The dipole polarizability of Hulthén's screened hydrogen atom (screening 3/2), in three dimensions

One particle moves in the 3D continuum with H = −½∇² + V and V = −(3/2)/(exp(3r/2) − 1). The positive function ψ = [exp(−r/4) − exp(−7r/4)]/r solves Hψ = Eψ with E = −1/32, and so is the ground state. For W = r cos θ, bound α = 2⟨Wψ|(H − E)⁻¹|Wψ⟩/⟨ψ|ψ⟩ from both sides, using only averages in ψ. Bounds are rounded outwards. Widths are taken from the printed bounds; other table entries, intermediate steps and diagnostics use unrounded values.

As an exception, percentages come from the printed numbers.

The density ψ² has ⟨r⟩ = 39/14, ⟨r²⟩ = 1185/98, ⟨r³⟩ = 101685/1372 and ⟨r⁴⟩ = 2862963/4802. With u = rψ′/ψ, ⟨u²⟩ = 87/32, ⟨u²r⟩ = 5763/448 and ⟨u²r²⟩ = 19107/224, and by parts ⟨2urᵏ⟩ = −(k + 3)⟨rᵏ⟩. The angular factor Y = cos θ has mean square 1/3, and −r²∇²Y = 2Y.

For a trial response Fψ, the energy above E is ½⟨|∇F|²⟩, so Hylleraas's principle reads α ≥ ⟨4FW − |∇F|²⟩. With F = f(r)Y this is (1/3)⟨4fr − f′² − 2f²/r²⟩. The best multiple of r gives Kirkwood's α ≥ (1/3)×(1185/49)²/3 = 156025/2401 ≈ 64.98. Adding r² gives the matrix [3, 78/7; 78/7, 3555/49] and source v = (1185/49, 101685/686), so f = 560r/509 + 13355r²/7126 and α ≥ (1/3)×304.406 ≈ 101.46.

From above, take any flow J that carries the induced charge, −∇·(ψ²J) = 2ψ²W. Then ⟨4FW − |∇F|²⟩ = ⟨|J|² − |J − ∇F|²⟩, so α ≤ ⟨|J|²⟩ (Thomson's principle), with no need for a gap. For J = aY r̂ + br∇Y, any a(r) fixes 2b = 2r² + ra′ + (2 + 2u)a, and α ≤ (1/3)⟨a² + 2b²⟩. A purely angular flow gives α ≤ (2/3)⟨r⁴⟩ = 954321/2401 ≈ 397.5. For a = c, the bound is (1/6)[5725926/2401 − 2×(3555/49)c + Bc²], with B = 4×(87/32) − 6 = 39/8. At c = 9480/637 it is α ≤ 6789273/31213 ≈ 217.6. Two terms have B = [39/8, 2019/112; 2019/112, 43689/392] and the source 3v, so a = 0.3190 + 3.938 r and α ≤ 101.73.

With n terms on each side (powers 1, 2, 3, 4, … in f, and one lower in a):
n | ms | α ≥ | α ≤ | width/α
1 | 1 | 64 | 218 | 152%
2 | 3 | 101.46 | 101.73 | 0.27%
3 | 6 | 101.54 | 101.69 | 0.15%
4 | 13 | 101.572 | 101.652 | 0.079%
6 | 23 | 101.590 | 101.611 | 0.021%
8 | 39 | 101.5930 | 101.5971 | 0.0040%
12 | 97 | 101.59326 | 101.59339 | 0.00013%

Before rounding, the width is exactly ⟨|J − ∇F|²⟩. The flow accounts for 76% of it at n = 1 and 51% at n = 2. Kirkwood's value, 156025/2401, is 36% too low. Read backwards with the last row, Unsöld's α ≤ 2⟨W²⟩/Δ limits the gap Δ from E to this channel's spectrum to at most 0.07935, which says less than the continuum's threshold, 1/32 above E.